Five spins coupled to two boson modes

X and Z are Pauli matrices, a string is a product of them, and a₁ and a₂ annihilate bosons. Enclose the lowest eigenvalue E₀ of
  (a) H = −2Z₂Z₄ − 2Z₃Z₅ − X₁ − 4X₂ − 3X₃ − 4X₄ − X₅ + 2a₁†a₁ + (a₁ + a₁†)(2Z₁ + Z₂ + Z₅) + 2a₂†a₂ + (a₂ + a₂†)(Z₁ + Z₃ + Z₄ + Z₅)
  (b) H = −Z₂Z₄ − 2Z₃Z₅ − 2X₁ − 2X₂ − X₃ − 3X₄ − X₅ + a₁†a₁ + (a₁ + a₁†)(2Z₁ + Z₂ + 2Z₅) + a₂†a₂ + (a₂ + a₂†)(2Z₁ + Z₃ + Z₄ + 2Z₅)
  (c) H = −Z₂Z₄ − Z₃Z₅ − X₁ − X₂ − 3X₃ − X₄ − 2X₅ + a₁†a₁ + (a₁ + a₁†)(Z₁ + Z₂ + Z₅) + 4a₂†a₂ + (a₂ + a₂†)(Z₁ + Z₃ − Z₄ − Z₅)

Bounds are rounded outwards (lower ones down, upper ones up). Percentages come from the rounded numbers as printed.

(a) A mode of frequency ω that couples to a spin operator Q has ωa†a + (a + a†)Q = ω(a + Q/ω)†(a + Q/ω) − Q²/ω. The first term is nonnegative, and is dropped. Here Q²/ω is
  (2Z₁ + Z₂ + Z₅)²/2 = 3 + 2Z₁Z₂ + 2Z₁Z₅ + Z₂Z₅, for a₁
  (Z₁ + Z₃ + Z₄ + Z₅)²/2 = 2 + Z₁Z₃ + Z₁Z₄ + Z₁Z₅ + Z₃Z₄ + Z₃Z₅ + Z₄Z₅, for a₂
so H ≥ −5 + K, with K = −2Z₂Z₄ − 3Z₃Z₅ − X₁ − 4X₂ − 3X₃ − 4X₄ − X₅ − 2Z₁Z₂ − 3Z₁Z₅ − Z₂Z₅ − Z₁Z₃ − Z₁Z₄ − Z₃Z₄ − Z₄Z₅. On any set of mutually anticommuting strings P, Σ⟨P⟩² ≤ 1, because the operator Σ⟨P⟩P has the mean Σ⟨P⟩² and squares to that same number. These inequalities can be added with weights. The weighted sets
  6 × {X₂, Z₁Z₂}
  3 × {X₃, Z₁Z₃}
  3 × {X₄, Z₁Z₄}
  3 × {Z₂Z₄, X₂}
  3 × {Z₂Z₄, X₄}
  3 × {X₄, Z₃Z₄}
  4 × {X₁, Z₁Z₅}
  4 × {X₅, Z₁Z₅}
  3 × {X₂, Z₂Z₅}
  8 × {Z₃Z₅, X₃}
  3 × {X₄, Z₄Z₅}
add up to 6⟨Z₂Z₄⟩² + 8⟨Z₃Z₅⟩² + 4⟨X₁⟩² + 12⟨X₂⟩² + 11⟨X₃⟩² + 12⟨X₄⟩² + 4⟨X₅⟩² + 6⟨Z₁Z₂⟩² + 8⟨Z₁Z₅⟩² + 3⟨Z₂Z₅⟩² + 3⟨Z₁Z₃⟩² + 3⟨Z₁Z₄⟩² + 3⟨Z₃Z₄⟩² + 3⟨Z₄Z₅⟩² ≤ 43. By Cauchy–Schwarz, with each squared coupling divided by its coefficient in that sum,
  ⟨K⟩² ≤ 43·(4/6 + 9/8 + 1/4 + 16/12 + 9/11 + 16/12 + 1/4 + 4/6 + 9/8 + 1/3 + 1/3 + 1/3 + 1/3 + 1/3) = 52417/132,
so E₀ ≥ −24.9274.

For an upper bound, give the spins (⟨Z⟩, ⟨X⟩) = (−1, 0), (−0.8, 0.6), (−0.8, 0.6), (−0.8, 0.6), (−1, 0), so that ⟨Q⟩ is −3.8 for a₁ and −3.6 for a₂. A coherent state with a = −⟨Q⟩/ω adds −⟨Q⟩²/ω, and ⟨H⟩ = −2·(−0.8)·(−0.8) − 2·(−0.8)·(−1) − 4·0.6 − 3·0.6 − 4·0.6 − 0.5·14.44 − 0.5·12.96 = −23.18.

Hence −24.9274 ≤ E₀ ≤ −23.18, a gap of 7.5% of the trial energy's depth below the mean over all spin states with no bosons (at 0).

(b) Here Q²/ω is
  (2Z₁ + Z₂ + 2Z₅)²/1 = 9 + 4Z₁Z₂ + 8Z₁Z₅ + 4Z₂Z₅, for a₁
  (2Z₁ + Z₃ + Z₄ + 2Z₅)²/1 = 10 + 4Z₁Z₃ + 4Z₁Z₄ + 8Z₁Z₅ + 2Z₃Z₄ + 4Z₃Z₅ + 4Z₄Z₅, for a₂
so H ≥ −19 + K, with K = −Z₂Z₄ − 6Z₃Z₅ − 2X₁ − 2X₂ − X₃ − 3X₄ − X₅ − 4Z₁Z₂ − 16Z₁Z₅ − 4Z₂Z₅ − 4Z₁Z₃ − 4Z₁Z₄ − 2Z₃Z₄ − 4Z₄Z₅. The weighted sets
  4 × {X₂, Z₁Z₂}
  3 × {X₁, Z₁Z₃}
  1 × {X₃, Z₁Z₃}
  4 × {X₄, Z₁Z₄}
  1 × {Z₂Z₄, X₄}
  2 × {X₄, Z₃Z₄}
  10 × {X₁, Z₁Z₅}
  6 × {X₅, Z₁Z₅}
  4 × {X₂, Z₂Z₅}
  6 × {Z₃Z₅, X₃}
  4 × {X₄, Z₄Z₅}
add up to ⟨Z₂Z₄⟩² + 6⟨Z₃Z₅⟩² + 13⟨X₁⟩² + 8⟨X₂⟩² + 7⟨X₃⟩² + 11⟨X₄⟩² + 6⟨X₅⟩² + 4⟨Z₁Z₂⟩² + 16⟨Z₁Z₅⟩² + 4⟨Z₂Z₅⟩² + 4⟨Z₁Z₃⟩² + 4⟨Z₁Z₄⟩² + 2⟨Z₃Z₄⟩² + 4⟨Z₄Z₅⟩² ≤ 45. By Cauchy–Schwarz,
  ⟨K⟩² ≤ 45·(1 + 36/6 + 4/13 + 4/8 + 1/7 + 9/11 + 1/6 + 16/4 + 256/16 + 16/4 + 16/4 + 16/4 + 4/2 + 16/4) = 2114205/1001,
so E₀ ≥ −64.9576.

For an upper bound, give the spins (⟨Z⟩, ⟨X⟩) = (1, 0), (0.96, 0.28), (1, 0), (0.96, 0.28), (1, 0), so that ⟨Q⟩ is 4.96 for a₁ and 5.96 for a₂. Then ⟨H⟩ = −0.96·0.96 − 2 − 2·0.28 − 3·0.28 − 24.6016 − 35.5216 = −64.4448.

Hence −64.9576 ≤ E₀ ≤ −64.4448, a gap of 0.80% of the trial energy's depth below the mean over all spin states with no bosons (at 0).

(c) Here Q²/ω is
  (Z₁ + Z₂ + Z₅)²/1 = 3 + 2Z₁Z₂ + 2Z₁Z₅ + 2Z₂Z₅, for a₁
  (Z₁ + Z₃ − Z₄ − Z₅)²/4 = 1 + (1/2)Z₁Z₃ − (1/2)Z₁Z₄ − (1/2)Z₁Z₅ − (1/2)Z₃Z₄ − (1/2)Z₃Z₅ + (1/2)Z₄Z₅, for a₂
so H ≥ −4 + K, with K = −Z₂Z₄ − (1/2)Z₃Z₅ − X₁ − X₂ − 3X₃ − X₄ − 2X₅ − 2Z₁Z₂ − (3/2)Z₁Z₅ − 2Z₂Z₅ − (1/2)Z₁Z₃ + (1/2)Z₁Z₄ + (1/2)Z₃Z₄ − (1/2)Z₄Z₅. The weighted sets
  3 × {X₁, Z₁Z₂}
  1 × {X₂, Z₁Z₂}
  2 × {X₃, Z₁Z₃}
  1 × {X₄, Z₁Z₄}
  1 × {Z₂Z₄, X₂}
  1 × {Z₂Z₄, X₄}
  2 × {X₃, Z₃Z₄}
  3 × {X₅, Z₁Z₅}
  1 × {X₂, Z₂Z₅}
  3 × {X₅, Z₂Z₅}
  2 × {Z₃Z₅, X₃}
  1 × {X₄, Z₄Z₅}
add up to 2⟨Z₂Z₄⟩² + 2⟨Z₃Z₅⟩² + 3⟨X₁⟩² + 3⟨X₂⟩² + 6⟨X₃⟩² + 3⟨X₄⟩² + 6⟨X₅⟩² + 4⟨Z₁Z₂⟩² + 3⟨Z₁Z₅⟩² + 4⟨Z₂Z₅⟩² + 2⟨Z₁Z₃⟩² + ⟨Z₁Z₄⟩² + 2⟨Z₃Z₄⟩² + ⟨Z₄Z₅⟩² ≤ 21. By Cauchy–Schwarz,
  ⟨K⟩² ≤ 21·(1/2 + (1/4)/2 + 1/3 + 1/3 + 9/6 + 1/3 + 4/6 + 4/4 + (9/4)/3 + 4/4 + (1/4)/2 + (1/4)/1 + (1/4)/2 + (1/4)/1) = 1225/8,
so E₀ ≥ −4 − 35√2/4 ≥ −16.3744.

For an upper bound, give the spins (⟨Z⟩, ⟨X⟩) = (−0.96, 0.28), (−0.96, 0.28), (−0.28, 0.96), (−0.8, 0.6), (−0.96, 0.28), so that ⟨Q⟩ is −2.88 for a₁ and 0.52 for a₂. Then ⟨H⟩ = −(−0.96)·(−0.8) − (−0.28)·(−0.96) − 0.28 − 0.28 − 3·0.96 − 0.6 − 2·0.28 − 8.2944 − 0.25·0.2704 = −13.9988.

Hence −16.3744 ≤ E₀ ≤ −13.9988, a gap of 17% of the trial energy's depth below the mean over all spin states with no bosons (at 0).